Is the ground state in a magnetic field rotationally symmetric?

(a) A particle in the plane has H = −∇² − BL + B²r²/4 + v, with L its angular momentum, B = 6 and v = 2r⁴ − r². Let E(m) be its lowest energy with L = m. Without a field the ground state has m = 0. Prove or refute that it still has.
(b) As in (a), with B = 10.

Bounds are rounded outwards (lower ones down, upper ones up). Differences and percentages come from the rounded numbers as printed.

(a) For ψ = rᵐe^(imθ)f(r) with m ≥ 0, f is a radial function in 2m + 2 dimensions with V = v + B²r²/4 − mB, and E(−m) = E(m) + 2mB.

For m = 0, V = 2r⁴ + 8r². The state ψ = e^(−ar²/2) has ⟨rⁿ⁺²⟩/⟨rⁿ⟩ = (n + 2)/(2a), and kinetic energy a. So ⟨H⟩ = a + 4/a² + 8/a, which has a minimum near a = 3.24, and a = 3 gives E(0) ≤ 3 + 4/9 + 8/3 = 55/9 < 6.112.

For m = 1, V = 2r⁴ + 8r² − 6. For real W(r), integrating ‖f′ + Wf‖² by parts gives H = A†A + U, with A = d/dr + W and U = V + div W − W², where div W = W′ + 3W/r (it is enough to treat f that vanish near r = 0). As A†A ≥ 0, E(1) ≥ inf U, and a number lies under U if the difference can be written with no negative term. With W = ar, U = 2r⁴ + (8 − a²)r² + 4a − 6, and inf U is largest near a = 3.24. For W = 13r/4,
  div W = 13 and W² = 169r²/16
  U = 2r⁴ − 41r²/16 + 7
  U − 37/6 = 2r⁴ − 41r²/16 + 5/6 = 2(r² − 41/64)² + 77/6144 ≥ 0
so E(1) ≥ 37/6 > 6.166.

With the same W, each further unit of m adds 2W/r − B = 1/2 to U. So the bound holds for every m ≥ 1, and the claim is true here.

Uncertified, the levels for m = 0 to 2 are 6.0852, 6.5322 and 7.2957. The proved E(1) − E(0) ≥ 6.166 − 6.112 = 0.054 is 12% of the numerical difference.

(b) For m = 0, V = 2r⁴ + 24r². The state ψ = e^(−ar²/2) has ⟨rⁿ⁺²⟩/⟨rⁿ⟩ = (n + 2)/(2a), and kinetic energy a. So ⟨H⟩ = a + 4/a² + 24/a, which has a minimum near a = 5.06, and a = 5 gives E(0) ≤ 5 + 4/25 + 24/5 = 249/25 = 9.96.

For m = 1, V = 2r⁴ + 24r² − 10. With W = br² + ar, U = (2 − b²)r⁴ − 2abr³ + (24 − a²)r² + 5br + 4a − 10, and inf U is largest near a = 5.00 and b = 0.137. For W = 3r²/20 + 5r,
  div W = 3r/4 + 20 and W² = 9r⁴/400 + 3r³/2 + 25r²
  U = 791r⁴/400 − 3r³/2 − r² + 3r/4 + 10
  U − 5111/512 = 791r⁴/400 − 3r³/2 − r² + 3r/4 + 9/512 = (r − 3/4)²(791r²/400 + 1173r/800 + 81/6400) + (119/1600)(r − 3/8)² ≥ 0
so E(1) ≥ 5111/512 > 9.982.

With the same W, each further unit of m adds 2W/r − B = 3r/10 to U. So the bound holds for every m ≥ 1, and the claim is true here.

Uncertified, the levels for m = 0 to 2 are 9.9587, 10.0711 and 10.3307. The proved E(1) − E(0) ≥ 9.982 − 9.96 = 0.022 is 20% of the numerical difference.